Weighted clusters for a Kitaev–Γ-type model on the hyperoctagon lattice, K = (−1, −1, −1), Γ = −0.3

Spins 1/2 with Pauli matrices σ = (X, Y, Z) sit on the infinite hyperoctagon lattice (the cubic three-coordinated net (10,3)-a). Its 3D cell has eight sites (A1 to A4, B1 to B4), and B1(1,1,0) is B1 shifted by (1,1,0) cells. Each cell's twelve bonds form three symmetry classes:
class 1, K₁ = −1: x-bonds A1–B1, A2–B2, A3–B3, A4–B4; y-bonds A1–B2, A2–B1(1,1,0), A3–B4, A4–B3(−1,−1,0) (making chains)
class 2, K₂ = −1: z-bonds A1–A4(0,0,−1), A2–A3 (making dimers)
class 3, K₃ = −1: z-bonds B1–B2(0,−1,0), B3–B4(0,1,0) (making dimers)
H = Σ K σᵞᵢσᵞⱼ + Γ Σ (σᵅᵢσᵝⱼ + σᵝᵢσᵅⱼ) counts each bond once, with Γ = −0.3. Here γ is the bond's own axis, and α and β are the other two. Bound the ground-state energy per site, e.

Bounds are rounded outwards (lower ones down, upper ones up). Unless stated otherwise, gaps and percentages come from the printed numbers.

Let k₁, k₂, k₃ be the means of ⟨σᵞσᵞ⟩ over each class and g₁, g₂, g₃ those of ⟨σᵅσᵝ + σᵝσᵅ⟩ over each class. Then e = −k₁ − 0.25 k₂ − 0.25 k₃ − 0.3 g₁ − 0.075 g₂ − 0.075 g₃. A symmetry that permutes the bonds' axes permutes X, Y and Z with them, by a rotation that includes time reversal if the permutation is odd. One bond is diagonal in Bell states, with levels 1, 1, −0.4, −1.6. Term by term, e ≥ −(3/2) × 1.6 = −2.4000.

Any state bounds e from above. These repeat a unit along the given cell vectors, perhaps with commuting or disjoint gates on top, so that interval arithmetic can evaluate them on the infinite lattice.
optimized unit | repeated by | e ≤
eight unentangled spins | (1,0,0) (0,1,0) (0,0,1) | −0.8 + 10⁻⁶
eight spins with 12 commuting gates exp(−iθSᶻSᶻ), one a bond, in local axes | (1,0,0) (0,1,0) (0,0,1) | −1.0974
one 16-site cluster | (1,2,0) (1,0,0) (0,0,1) | −1.0506
one 16-site cluster joined by four 4-site gates | (1,1,0) (1,0,−1) (1,−1,0) | −1.1478

For Anderson's cluster bound, spread one cell's total couplings, −8 for k₁, −2 for k₂, −2 for k₃, −2.4 for g₁, −0.6 for g₂ and −0.6 for g₃, over the matching terms in a cluster, to make an operator W. Averaged over its symmetry copies, ⟨W⟩ = 8e in the ground state, so e ≥ λ/8 for its lowest eigenvalue λ. The weights can be tuned, and other terms added with weights that cancel over equivalent places, since neither changes that average. These are four of 26 clusters tried with tuned weights, each the best trade-off of bound and simplicity in its size range, except III, picked as a weaker contrast:
I, a class-1 bond with its four neighbours: A1, B1, A2(−1,−1,0), A4(0,0,−1), B2(0,−1,0), B2
II, A1 with its three neighbours and four further sites: A1, A4(0,0,−1), B1, B2, A2, A2(−1,−1,0), B1(0,1,0), B2(0,−1,0)
III, A1 with its three neighbours and four further sites: A1, A4(0,0,−1), B1, B2, B1(0,1,0), B2(0,−1,0), B4(0,0,−1), B3(−1,−1,−1)
IV, A1 with its three neighbours and six further sites: A1, A4(0,0,−1), B1, B2, A2, A2(−1,−1,0), B1(0,1,0), B2(0,−1,0), B4(0,0,−1), B3(−1,−1,−1)

The table has certified lower bounds on e, with the number of free weights in brackets. The gap is from a row's best bound to the best trial state's energy, relative to that energy's magnitude, 1.1478.
cluster | sites | bonds by class | equal weights | tuned weights | added pair terms | gap | seconds
I | 6 | 3+1+1 | −1.3937 | −1.3439 (4) | −1.3335 (54) | 16% | 1
II | 8 | 4+1+2 | −1.4023 | −1.2944 (2) | −1.2762 (28) | 11% | 0.8
III | 8 | 4+1+2 | −1.3755 | −1.3609 (2) | −1.3431 (37) | 17% | 1
IV | 10 | 6+1+2 | −1.2969 | −1.2563 (4) | −1.2342 (59) | 7.5% | 20
On IV, tuned weights close 27% of the gap from −1.2969 and added pair terms 15%. The 6 sites of I beat the 8 of III by 0.0096.

Number the sites of IV from 1 to 10. Each row's terms share its weight evenly.
for | terms | equal weight | mean in a ground state of that W | tuned weight
k₁ | 1–3, 1–4 | −8/3 | 0.426 | −4.7
k₁ | 2–9, 2–10 | −8/3 | 0.585 | −1.4
k₁ | 3–6, 4–5 | −8/3 | 0.668 | −1.9
k₂ | 1–2 | −2 | 0.531 | −2
k₃ | 3–8, 4–7 | −2 | 0.551 | −2
g₁ | 1–3, 1–4 | −0.8 | 0.620 | −1.4
g₁ | 2–9, 2–10 | −0.8 | 0.930 | −0.4
g₁ | 3–6, 4–5 | −0.8 | 1.530 | −0.6
g₂ | 1–2 | −0.6 | 1.240 | −0.6
g₃ | 3–8, 4–7 | −0.6 | 0.871 | −0.6
Equal weights let g₁ be 0.620 on 1–3 but 1.530 on the equivalent 3–6. Tuning gives these two terms the weights −0.70 and −0.30, and both means become 0.988 in a mixture of the tuned W's lowest states. With these rounded weights, interval Cholesky factorization proves W ≥ −10.0523, so e ≥ −1.2566. The table's −1.2563 comes from a separate certificate, with the weights tuned to seven decimals.

That optimum still tells apart operators that the lattice makes equivalent. Added terms equalize the sets (a), (b) and (c) in turn, each the best of up to four tried, using three of the 55 further free weights.
set | added terms | mean just before its turn | weight
(a) | X₁Y₈, Y₁X₇ | 0.266 | −0.16
(a) | X₅Y₇, Y₆X₈ | 0.400 | 0.16
(b) | X₃Z₄, Z₃Y₄ | 0.263 | −0.41
(b) | X₉Z₁₀, Z₉Y₁₀ | 0.404 | 0.41
(c) | X₃Z₉, Y₄Z₁₀ | 0.153 | −0.38
(c) | Z₃X₉, Z₄Y₁₀ | 0.276 | 0.38
The ten earlier weights are now −3.99, −1.93, −2.08, −2, −2, −1.61, −0.27, −0.52, −0.6, −0.6. With this rounding, W ≥ −10.0035, so e ≥ −1.2505, a gain of 0.0061. With unrounded weights, the three steps bring 20%, 27% and 53% of the gain. The table's −1.2342 comes from a separate certificate, with all 59 free weights tuned to seven decimals.

The best lower bound is the table's entry for IV with added pair terms, whose certificate isn't printed. So −1.2342 ≤ e ≤ −1.1478, which is 0.3478 to 0.4342 below the unentangled state's −0.8. Diagonalizing 16 sites with periods (1,1,0) (1,−1,0) (0,0,1) gives an uncertified −1.1754.
uncertified mean | optimum of cluster IV | best trial state | difference × coefficient in e
k₁ | 0.5223 | 0.4841 | 0.0382
k₂ | 0.5214 | 0.4880 | 0.0084
k₃ | 0.5617 | 0.4851 | 0.0192
g₁ | 0.9717 | 0.9326 | 0.0117
g₂ | 0.9524 | 0.9390 | 0.0010
g₃ | 1.0406 | 0.9374 | 0.0077
The last column adds up to 0.0862, which differs from cluster IV's gap of 0.0864 owing to rounding.

Retuning cluster II, without added terms, at other values of Γ gives these bounds, beside some of its uncertified means:
Γ | e ≥ | g₁ | g₂ | g₃
−0.9 | −2.2377 | 1.04 | 1.14 | 1.06
−0.7 | −1.9198 | 1.03 | 1.13 | 1.06
−0.5 | −1.6047 | 1.02 | 1.13 | 1.06
−0.1 | −0.9951 | 0.88 | 1.10 | 1.15
0.1 | −0.9951 | −0.88 | −1.10 | −1.15
0.5 | −1.6047 | −1.02 | −1.13 | −1.06
Used as a trial state at another Γ, the original ground state has energy e + (g₁ + 0.25 g₂ + 0.25 g₃)(Γ + 0.3), which can't be below that row's bound. Since e ≤ −1.1478, Γ = −0.1 gives g₁ + 0.25 g₂ + 0.25 g₃ ≥ (−0.9951 + 1.1478)/0.2 ≥ 0.763 and Γ = −0.9 gives g₁ + 0.25 g₂ + 0.25 g₃ ≤ (−2.2377 + 1.1478)/(−0.6) ≤ 1.817.